Choosing moments to bound the energy of a seven-site cluster with 13 bonds in the attractive Hubbard model

The seven sites have one orbital each, and the 13 bonds are 1–2–…–7, 1–5, 1–6, 2–6, 3–6, 4–6, 4–7 and 5–7. The Hamiltonian is H = −t Σ hᵢⱼ + U Σ nᵢ↑nᵢ↓, where hᵢⱼ = Σσ (c†ᵢσ cⱼσ + h.c.) hops along a bond. Here t = −1 and U = −4, so energies are in units of |t|.

E₀ is the lowest energy of this finite lattice model with seven electrons. Which of 10 families of constraints raise a lower bound on it most?

Bounds are rounded outwards (lower ones down, upper ones up). Unless stated otherwise, gaps and percentages come from the printed numbers.

The one-electron levels are −1.823, −1.618, −1.509, −0.779, 0.618, 1.190 and 3.921, so seven free electrons leave an open shell, with one in the orbital at −0.779, at a total of −10.68. With the interaction, the best determinant found gives E₀ ≤ −18.135, and a Lanczos vector of spin 1/2 over 1225 determinants gives E₀ ≤ −19.017. Their difference, 0.882, serves as the correlation energy.

A ground state chosen with total Sᶻ = ½ makes the matrix ⟨A†B⟩ positive semidefinite for A, B in any list of operators, and has ⟨A†(Σnᵢ − 7)⟩ = ⟨A†(Sᶻ − ½)⟩ = 0, so the least ⟨H⟩ under these conditions is a lower bound. The first list has 1, cᵢσ, nᵢ, nᵢ↑nᵢ↓, cᵢ↑cᵢ↓, the spins Sᵢ and their adjoints. Averaging over the symmetry (1↔3, 4↔5) leaves 178 unknown moments, and the bound is −22.680, which up to rounding is the free value plus U for three pairs. No state has the optimal moments found. They make site 6 empty, single and double with probabilities p₀ = 0.286, p₁ = 0.036 and p₂ = 0.678, for which Cauchy–Schwarz limits √(⟨h₁₆⟩² + ⟨h₂₆⟩² + ⟨h₃₆⟩² + ⟨h₄₆⟩² + ⟨h₅₆⟩² + ⟨h₆₇⟩²) to √(8p₁)(√p₀ + √p₂) = 0.73, yet they have √(0.687² + 0.977² + 0.687² + 0.593² + 0.593² + 0.800²) = 1.80.

At site 1 the equations of motion are
  [c₁↑, H] = c₂↑ + c₅↑ + c₆↑ − 4n₁↓c₁↑,
  [n₁↓c₁↑, H] = −4n₁↓c₁↑ + (n₁↓c₂↑ − S⁻₁c₂↓ + c†₂↓c₁↑c₁↓) + (n₁↓c₅↑ − S⁻₁c₅↓ + c†₅↓c₁↑c₁↓) + (n₁↓c₆↑ − S⁻₁c₆↓ + c†₆↓c₁↑c₁↓).
They suggest some of these 10 candidates, each taken together with adjoints, spin-rotated images and i ↔ j:
- Hubbard operators: nᵢ↓cᵢ↑ on the 7 sites
- bond hops: c†ᵢσ cⱼσ′ on the 13 bonds
- bond pairs: cᵢσ cⱼσ′ on the 13 bonds
- spin-dressed electrons: Sᶻᵢcⱼ↑ + S⁻ᵢcⱼ↓ on the 13 bonds
- charge-dressed electrons: nᵢcⱼ↑ on the 13 bonds
- pair-dressed holes: c†ⱼ↓cᵢ↑cᵢ↓ on the 13 bonds
- spin-3/2 operators: S⁺ᵢcⱼ↓ on the 13 bonds
- assisted hops: Σσ (nᵢ,−σ − ½)c†ᵢσ cⱼσ on the 13 bonds
- distant pair dressings: c†ₖ↓cᵢ↑cᵢ↓ on the 8 pairs i, k two bonds apart
- two-site density matrices: ρ ⪰ 0 on the 13 bonds

Each round tries every candidate left. The table gives the share of the remaining gap that it closes, and the best is kept. A row ends when its family is kept, and too large means over 3500 moments. Nothing tried in round 6 reaches 2%, so we stop there. Figures for sets whose bounds aren't printed use unrounded values.

candidate | round 1 | round 2 | round 3 | round 4 | round 5 | round 6
Hubbard operators | 77%
bond hops | 76% | 17% | 21% | 3% | 2% | too large
bond pairs | 7% | 0% | <0.1% | <0.1% | 0% | too large
spin-dressed electrons | 40% | 17% | 20% | 26%
charge-dressed electrons | 9% | 32%
pair-dressed holes | 0% | 19% | 50%
spin-3/2 operators | 3% | 1% | 6% | 6% | too large | too large
assisted hops | 35% | 0% | <0.1% | 0.1% | 0.1% | too large
distant pair dressings | 0% | 8% | 14% | 25% | 26%
two-site density matrices | 30% | 1% | 2% | 0.3% | 0% | 0%

round | added | moments | largest block | seconds for the kept set | E₀ ≥ | gap/correlation energy
1 | Hubbard operators | 252 | 14 | 0.09 | −19.845 | 94%
2 | charge-dressed electrons | 738 | 24 | 0.6 | −19.581 | 64%
3 | pair-dressed holes | 1488 | 39 | 3.0 | −19.301 | 32%
4 | spin-dressed electrons | 2660 | 54 | 10 | −19.226 | 24%
5 | distant pair dressings | 3414 | 63 | 18 | −19.172 | 18%

The pair-dressed holes work together with the Hubbard operators: they raise the bound by under 0.001 in round 1, but by 0.161 in round 2. Once the Hubbard operators are in, the gain from bond hops falls from 2.775 to 0.139. Leaving one family out of the final set multiplies its gap by 7.3 (Hubbard operators), 2.4 (charge-dressed electrons), 2.4 (pair-dressed holes), 1.37 (spin-dressed electrons) and 1.35 (distant pair dressings).

Here are some uncertified moments of the optima found, beside the symmetry-averaged trial state's. Spin correlations are left out where the energy needn't fix them yet.

moment | round 1 | round 2 | round 5 | trial state
⟨n₁⟩ | 0.813 | 0.750 | 0.719 | 0.668
⟨n₂⟩ | 0.879 | 0.902 | 0.890 | 0.856
⟨n₄⟩ | 1.089 | 1.123 | 1.181 | 1.236
⟨n₆⟩ | 1.423 | 1.412 | 1.479 | 1.523
⟨n₇⟩ | 0.893 | 0.942 | 0.831 | 0.812
⟨n₁↑n₁↓⟩ | 0.279 | 0.245 | 0.222 | 0.189
⟨n₂↑n₂↓⟩ | 0.313 | 0.313 | 0.292 | 0.261
⟨n₄↑n₄↓⟩ | 0.416 | 0.425 | 0.438 | 0.453
⟨n₆↑n₆↓⟩ | 0.572 | 0.560 | 0.591 | 0.613
⟨n₇↑n₇↓⟩ | 0.330 | 0.350 | 0.265 | 0.230
⟨h₁₂⟩ | −0.827 | −0.790 | −0.776 | −0.774
⟨h₁₅⟩ | −0.909 | −0.904 | −0.935 | −0.965
⟨h₁₆⟩ | −0.638 | −0.615 | −0.593 | −0.587
⟨h₂₆⟩ | −0.749 | −0.785 | −0.769 | −0.753
⟨h₄₅⟩ | −0.666 | −0.637 | −0.664 | −0.703
⟨S₁·S₂⟩ | – | – | −0.036 | −0.034
⟨S₁·S₅⟩ | – | – | −0.049 | −0.053
⟨S₁·S₆⟩ | – | – | −0.026 | −0.027
⟨S₂·S₆⟩ | – | – | −0.036 | −0.037

The mean occupations per one-electron orbital, each rounded on its own, are:

level | round 1 | round 2 | round 5 | trial state
−1.823 | 1.842 | 1.830 | 1.813 | 1.822
−1.618 | 1.791 | 1.774 | 1.822 | 1.866
−1.509 | 1.815 | 1.849 | 1.879 | 1.898
−0.779 | 1.128 | 1.123 | 1.051 | 1.047
0.618 | 0.260 | 0.202 | 0.193 | 0.155
1.190 | 0.130 | 0.166 | 0.168 | 0.137
3.921 | 0.035 | 0.057 | 0.073 | 0.075

With the multipliers checked in interval arithmetic, the families kept give −19.172 ≤ E₀ ≤ −19.017. For other values of U, here is the bracket with the first list and Hubbard operators, and the share of it that one more family closes.

U | −8 | −2 | 1 | 2 | 4 | 8 | 16
E₀ ≤ | −29.354 | −14.520 | −9.031 | −7.563 | −5.173 | −2.802 | −1.499
E₀ ≥ | −30.721 | −14.847 | −9.134 | −7.945 | −6.309 | −4.430 | −2.677
bond hops | 7% | 27% | 28% | 25% | 22% | 21% | 22%
bond pairs | 0% | 0% | 1% | 0.1% | 0.3% | 1% | 2%
spin-dressed electrons | 9% | 33% | 65% | 68% | 66% | 70% | 81%
charge-dressed electrons | 25% | 41% | 42% | 32% | 17% | 13% | 11%
pair-dressed holes | 16% | 25% | 20% | 14% | 7% | 5% | 4%
spin-3/2 operators | 1% | 3% | 6% | 4% | 2% | 1% | 1%
assisted hops | 0% | <0.1% | 0% | <0.1% | 2% | 14% | 32%
distant pair dressings | 6% | 12% | 8% | 4% | 1% | 0.4% | 0.1%
two-site density matrices | 4% | 1% | 4% | 4% | 4% | 9% | 15%